Boundary terms in a cluster bound for the attractive Hubbard model on a chain with triangles, four-rings and three sites per cell at n = 1

Spin-½ electrons move on an infinite one-dimensional lattice with sites A, B and C in each cell. Each cell's bonds, with the far end's cell offset in brackets, are of three types:
  α: A–B, B–C
  β: A–C
  γ: B–A(1), C–B(1)
Coordination numbers are 3 for A and C, and 4 for B.

  H = −Σ_bonds t T_ij + Σ_sites U d_i,

with T_ij = Σ_σ (c†_iσ c_jσ + h.c.), n_i = n_i↑ + n_i↓ and d_i = n_i↑ n_i↓. Here t = 1 and U = −4. There is n = 1 electron per site, and e is the ground-state energy per site.

Take the cluster A0 B0 C0 A1 B1 C1, with sites numbered 1 to 6 in that order. Sites are named by position, so B1 is site B of cell 1. Which equalities between the means of equivalent operators raise its lower bound on e most, starting from equal weights?

Bounds are rounded outwards (lower ones down, upper ones up). Gaps and percentages come from the printed numbers.

Averaging a ground state over the lattice's symmetries keeps its energy and gives equivalent terms equal means. The equivalent sites are A ~ C. So if a cluster operator h has the same total coefficient, for each type of term, as one cell of H − μ Σ n_i, then 3e − 3μ = ⟨h⟩, which is at least the lowest level λ of h over all sectors of particle number and Sᶻ. Each bound has its own best μ, and a cluster's means refer to a mixture of the lowest states of h with the right density. The cluster has the bonds α 12 23 45 56, β 13 46, γ 24 35. Equal weights give
  h = −0.5(T_12 + T_13 + T_23 + T_45 + T_46 + T_56) − (T_24 + T_35) − 2(d_1 + d_2 + d_3 + d_4 + d_5 + d_6) − μ[0.5(n_1 + n_2 + n_3 + n_4 + n_5 + n_6)],
and e ≥ −3.0918 at μ ≈ −1.76. The largest sector has 400 states. Some of the means that should agree are (uncertified)
  d_1 0.290, d_3 0.398;
  T_12 0.901, T_23 0.248;
  n_1 0.781, n_3 1.109.

Upper bounds come from trial states. Uncorrelated sites, filled at random so as to minimize just the on-site terms, have energy −2. A BCS state (on-site pair amplitudes up to 0.36) gives e ≤ −2.7036. Matrix-product states of bond dimension 16, 40 and 100 give e ≤ −2.7535, −2.7806 and −2.7847. A gap is the distance from a lower bound to −2.7847, relative to the energy −2 + 2.7847 = 0.7847 gained over the uncorrelated sites.

If operators F and G are equivalent in the lattice, a multiple of F − G may be added to h, and the best one forces ⟨F⟩ = ⟨G⟩. Below, operators are averaged over the permutations generated by (1 6)(2 5)(3 4). We write P_ij = c†_i↑ c†_i↓ c_j↓ c_j↑ + h.c., X_ij = Σ_σ (c†_iσ c_jσ + h.c.) n_i,−σ, Y_ij = Σ_σ (c†_iσ c_jσ + h.c.)(n_i,−σ − n_j,−σ)² and R_kij = c†_k↑ c†_k↓ (c_i↓ c_j↑ + c_j↓ c_i↑) + h.c. For the five types of operator whose means disagree most, among simple ones on up to three orbitals, imposing just the most violated relation gives
  n_3 T_12 − n_1 T_23, with mean 1.044: e ≥ −3.0285;
  T_12 − T_23, with mean 0.653: e ≥ −3.0207;
  n_2 n_3 − n_1 n_2, with mean 0.649: e ≥ −3.0666;
  Y_12 − Y_23, with mean 0.515: e ≥ −3.0266;
  d_3 T_12 − d_1 T_23, with mean 0.387: e ≥ −3.0402.
Each step below makes such trials and keeps the best, reoptimizing all coefficients. An arrow is a translation, and ~ another symmetry.
step | F | G | their sites | ⟨F⟩, ⟨G⟩ before | both after | lower bound | its rise as a share of the starting gap
1 | T_12 | T_23 | A0 B0 ~ B0 C0 | 0.901, 0.248 | 0.510 | −3.0207 | 23%
2 | n_2 n_3 | n_1 n_2 | B0 C0 ~ A0 B0 | 1.278, 0.661 | 0.970 | −3.0097 | 3.6%
3 | n_2 d_1 | n_2 d_3 | B0 A0 ~ B0 C0 | 0.415, 0.308 | 0.299 | −2.9680 | 14%
4 | n_3 d_1 | n_1 d_3 | C0 A0 ~ A0 C0 | 0.289, 0.236 | 0.188 | −2.9582 | 3.2%
5 | P_12 | P_23 | A0 B0 ~ B0 C0 | 0.251, 0.177 | 0.194 | −2.9554 | 0.9%
6 | n_3 | n_1 | C0 ~ A0 | 1.002, 0.845 | 0.859 | −2.9484 | 2.3%
7 | Y_23 | Y_12 | B0 C0 ~ A0 B0 | 0.392, 0.358 | 0.380 | −2.9471 | 0.4%
8 | d_1 | d_3 | A0 ~ C0 | 0.316, 0.301 | 0.267 | −2.9412 | 1.9%
9 | X_23 | X_21 | B0 C0 ~ B0 A0 | 0.349, 0.315 | 0.318 | −2.9397 | 0.5%
10 | R_312 | R_123 | C0 A0 B0 ~ A0 B0 C0 | 0.162, 0.111 | 0.141 | −2.9378 | 0.6%
11 | X_32 | X_12 | C0 B0 ~ A0 B0 | 0.211, 0.199 | 0.207 | −2.9377 | 0.03%
12 | X_13 | X_31 | A0 C0 ~ C0 A0 | 0.436, 0.432 | 0.434 | −2.9376 | 0.03%

At step 3 the largest mismatch, 0.127 between P_12 and P_23, would have gained 0.0055, against 0.0417 for the one kept. Steps 2, 3, 4, 5, 7, 9, 10, 11 and 12 bring in operators that h did not contain. Rounded to three decimals, the final certificate, at μ = −2.033, adds to h
  1.13(T_12 − T_23) − 0.045(n_2 n_3 − n_1 n_2) − 0.036(n_2 d_1 − n_2 d_3) + 0.284(n_3 d_1 − n_1 d_3) + 0.114(P_12 − P_23) + 1.914(n_3 − n_1) + 0.219(Y_23 − Y_12) + 3.438(d_1 − d_3) + 0.31(X_23 − X_21) + 0.211(R_312 − R_123) + 0.086(X_32 − X_12) + 0.061(X_13 − X_31).
With 0, 1, 2, … electrons the lowest levels are about 0.00, −0.72, −2.20, −2.34, −2.713, −2.689, −2.714, −2.66, −2.714, −2.12, −1.97, −0.36, 0.20. The proved minimum gives e ≥ [−2.7142 − 2.033 × 3]/3 ≥ −2.9378. A separate certificate, not shown, has less rounded coefficients, and its own minimum over all particle numbers gives −2.9376.

Optimizing the weights of H's terms imposes 3 relations and gives −2.9485. Whole families, with S_i the spin at i and S_ij = ½ c†_i σ c_j + h.c. (σ being the Pauli matrices), add to that:
family | more relations | lower bound | share of that gap closed
+ P_ij | 1 | −2.9424 | 3.7%
+ X_ij | 3 | −2.9434 | 3.1%
+ n_i d_j | 3 | −2.9459 | 1.6%
+ R_kij | 1 | −2.9461 | 1.5%
+ d_k S_i·S_j | 1 | −2.9471 | 0.9%
+ n_i n_j | 1 | −2.9474 | 0.7%
+ d_k T_ij | 1 | −2.9475 | 0.6%
+ d_i d_j | 1 | −2.9476 | 0.5%
+ n_k S_i·S_j | 1 | −2.9476 | 0.5%
+ n_k T_ij | 1 | −2.9477 | 0.5%
+ Y_ij | 1 | −2.9484 | 0.1%
+ the families on up to two orbitals together | 11 | −2.9389 | 5.9%
+ the families on up to three orbitals together | 17 | −2.9374 | 6.8%
The first eight families' largest mismatches at the optimized weights are P_12 0.304 against P_23 0.174; X_23 0.325 against X_21 0.271; n_2 d_3 0.344 against n_2 d_1 0.297; R_312 0.157 against R_123 0.087; d_3 S_1·S_2 −0.002 against d_1 S_2·S_3 −0.005; n_2 n_3 1.022 against n_1 n_2 0.945; d_1 T_23 0.116 against d_3 T_12 0.082; d_2 d_3 0.141 against d_1 d_2 0.120.
The families S_i·S_j and S_k·S_ij, with two relations in all, gain next to nothing alone and have no row. The last row took 0.5 s from a warm start, and the twelve chosen relations reach 99.9% of its gain over their starting point.

The gap 0.1527 of the best bound splits among the terms of H by the difference of their uncertified means:
term | coefficient per site | mean in the bound | in the best trial state | part of the gap
d_i on A and C | −8/3 | 0.2799 | 0.3368 | −0.152
d_i on B | −4/3 | 0.5441 | 0.4588 | 0.114
T_ij on α bonds | −2/3 | 0.5427 | 0.6765 | −0.089
T_ij on β bonds | −1/3 | 1.0064 | 0.9896 | 0.006
T_ij on γ bonds | −2/3 | 1.1524 | 0.7412 | 0.274

Result: −2.9374 ≤ e ≤ −2.7847, a gap of 19%. The lower bound comes from adding the families on up to three orbitals together, by a separate certificate that is not shown. The best mean-field energy found, −2.7036, is too high by 0.0811 to 0.2338.